The band edge of a layered potential

(a) A particle on the line has H = −d²/dx² + V (ħ²/2m = 1). V is periodic, and each period has layers of widths w = (1, 1/2, 1/2, 1, 1/2) and heights h = (0, 2, 0, 4, 3). Enclose the bottom E₀ of the spectrum.
(b) As in (a), with h = (0, 2, 3, 4, 3).
(c) As in (a), with h = (0, 2, 8, 4, 3).

Bounds are rounded outwards (lower ones down, upper ones up), the free gap is rounded down, and the rank-one test's sum is rounded up. Percentages come from the rounded numbers as printed.

(a) The bottom belongs to a periodic function, and H ≥ V + W′ − W² for any W. The mean of V is μ = (1 + 4 + 3/2)/(7/2) = 13/7, an upper bound. With W′ = μ − V, W passes the interfaces at 0, 13/7, 25/14, 19/7, 4/7, 0 plus a constant, so centring it gives E₀ ≥ 13/7 − (19/14)² = 3/196 > 0.015.

On one period −d²/dx² ≥ Δ(1 − |1⟩⟨1|), with Δ ≤ 4π²/(Σw)², the free gap, and |1⟩ the normalized constant. By Cauchy–Schwarz, H ≥ E if E < Δ and Σw/(h + Δ − E) ≤ Σw/Δ. Here 16π²/49 > 16/5 = Δ, and E = 13/12 passes the rank-one test: 60/127 + 30/247 + 30/127 + 60/367 + 30/307 ≤ 1.0914 ≤ 35/32. So E₀ ≥ 13/12 > 1.083.

For an upper bound let g be periodic with mean zero and g″ = V − μ, so that ∫Vg = −∫g′². At depth t in each layer, the first-order correction is
  g = 3/56 + 19t/14 − 13t²/14: ∫g′² = 277/588, ∫g² = 9347/47040
  g = 27/56 − t/2 + t²/14: ∫g′² = 127/1176, ∫g² = 6413/94080
  g = 1/4 − 3t/7 − 13t²/14: ∫g′² = 73/168, ∫g² = 997/94080
  g = −11/56 − 19t/14 + 15t²/14: ∫g′² = 13/28, ∫g² = 2647/9408
  g = −27/56 + 11t/14 + 4t²/7: ∫g′² = 691/1176, ∫g² = 3797/94080
In all ∫g′² = 347/168, ∫g² = 8053/13440 and ∫(V − μ)g² = 397/1470. So 1 + (3/4)g gives E₀ ≤ 13/7 + (−1735/896 + 1191/7840)/(7/2 + 24159/71680) < 1.393.

So 1.083 ≤ E₀ ≤ 1.393, a gap of 65% of the depth below V's mean (0.476). Numerically (uncertified) E₀ ≈ 1.3812. On the same scale the lower bounds 0.015 and 1.083 miss it by 287% and 63%, and the upper bounds 1.858 and 1.393 by 100% and 2.5%.

(b) The mean of V is μ = (1 + 3/2 + 4 + 3/2)/(7/2) = 16/7, an upper bound. With W′ = μ − V, W passes the interfaces at 0, 16/7, 17/7, 29/14, 5/14, 0 plus a constant, so centring it gives E₀ ≥ 16/7 − (17/14)² = 159/196 > 0.811.

Here 16π²/49 > 16/5 = Δ, and E = 17/12 passes the rank-one test: 60/107 + 30/227 + 30/287 + 60/347 + 30/287 ≤ 1.075 ≤ 35/32. So E₀ ≥ 17/12 > 1.416.

At depth t in each layer, the first-order correction is
  g = 15/56 + 19t/14 − 8t²/7: ∫g′² = 283/588, ∫g² = 15563/47040
  g = 27/56 − 13t/14 − t²/7: ∫g′² = 589/1176, ∫g² = 521/13440
  g = −1/56 − 15t/14 + 5t²/14: ∫g′² = 475/1176, ∫g² = 773/18816
  g = −13/28 − 5t/7 + 6t²/7: ∫g′² = 13/49, ∫g² = 3443/11760
  g = −9/28 + t + 5t²/14: ∫g′² = 823/1176, ∫g² = 289/18816
In all ∫g′² = 395/168, ∫g² = 9661/13440 and ∫(V − μ)g² = −2647/11760. So 1 + g gives E₀ ≤ 16/7 + (−395/168 − 2647/11760)/(7/2 + 9661/13440) < 1.676.

So 1.416 ≤ E₀ ≤ 1.676, a gap of 41% of the depth below V's mean (0.631). Numerically (uncertified) E₀ ≈ 1.6548. On the same scale the lower bounds 0.811 and 1.416 miss it by 134% and 38%, and the upper bounds 2.286 and 1.676 by 100% and 3.4%.

(c) The mean of V is μ = (1 + 4 + 4 + 3/2)/(7/2) = 3, an upper bound. With W′ = μ − V, W passes the interfaces at 0, 3, 7/2, 1, 0, 0 plus a constant, so centring it gives E₀ ≥ 3 − (7/4)² = −1/16 > −0.07, no better than min V.

Here 16π²/49 > 16/5 = Δ, and E = 25/16 passes the rank-one test: 80/131 + 40/291 + 40/771 + 80/451 + 40/371 ≤ 1.0853 ≤ 35/32. So E₀ ≥ 25/16 > 1.56.

At depth t in each layer, the first-order correction is
  g = 5/8 + 19t/14 − 3t²/2: ∫g′² = 151/196, ∫g² = 31043/47040
  g = 27/56 − 23t/14 − t²/2: ∫g′² = 2119/1176, ∫g² = 3557/94080
  g = −13/28 − 15t/7 + 5t²/2: ∫g′² = 775/1176, ∫g² = 6073/18816
  g = −51/56 + 5t/14 + t²/2: ∫g′² = 481/588, ∫g² = 17987/47040
  g = 19t/14 − 3/56: ∫g′² = 361/392, ∫g² = 1129/18816
In all ∫g′² = 835/168, ∫g² = 19661/13440 and ∫(V − μ)g² = −3/140. So 1 + (2/3)g gives E₀ ≤ 3 + (−835/189 − 1/105)/(7/2 + 19661/30240) < 1.94.

So 1.56 ≤ E₀ ≤ 1.94, a gap of 33% of the depth below V's mean (1.14). Numerically (uncertified) E₀ ≈ 1.857. On the same scale the lower bounds −0.07 and 1.56 miss it by 169% and 26%, and the upper bounds 3.00 and 1.94 by 100% and 7.3%.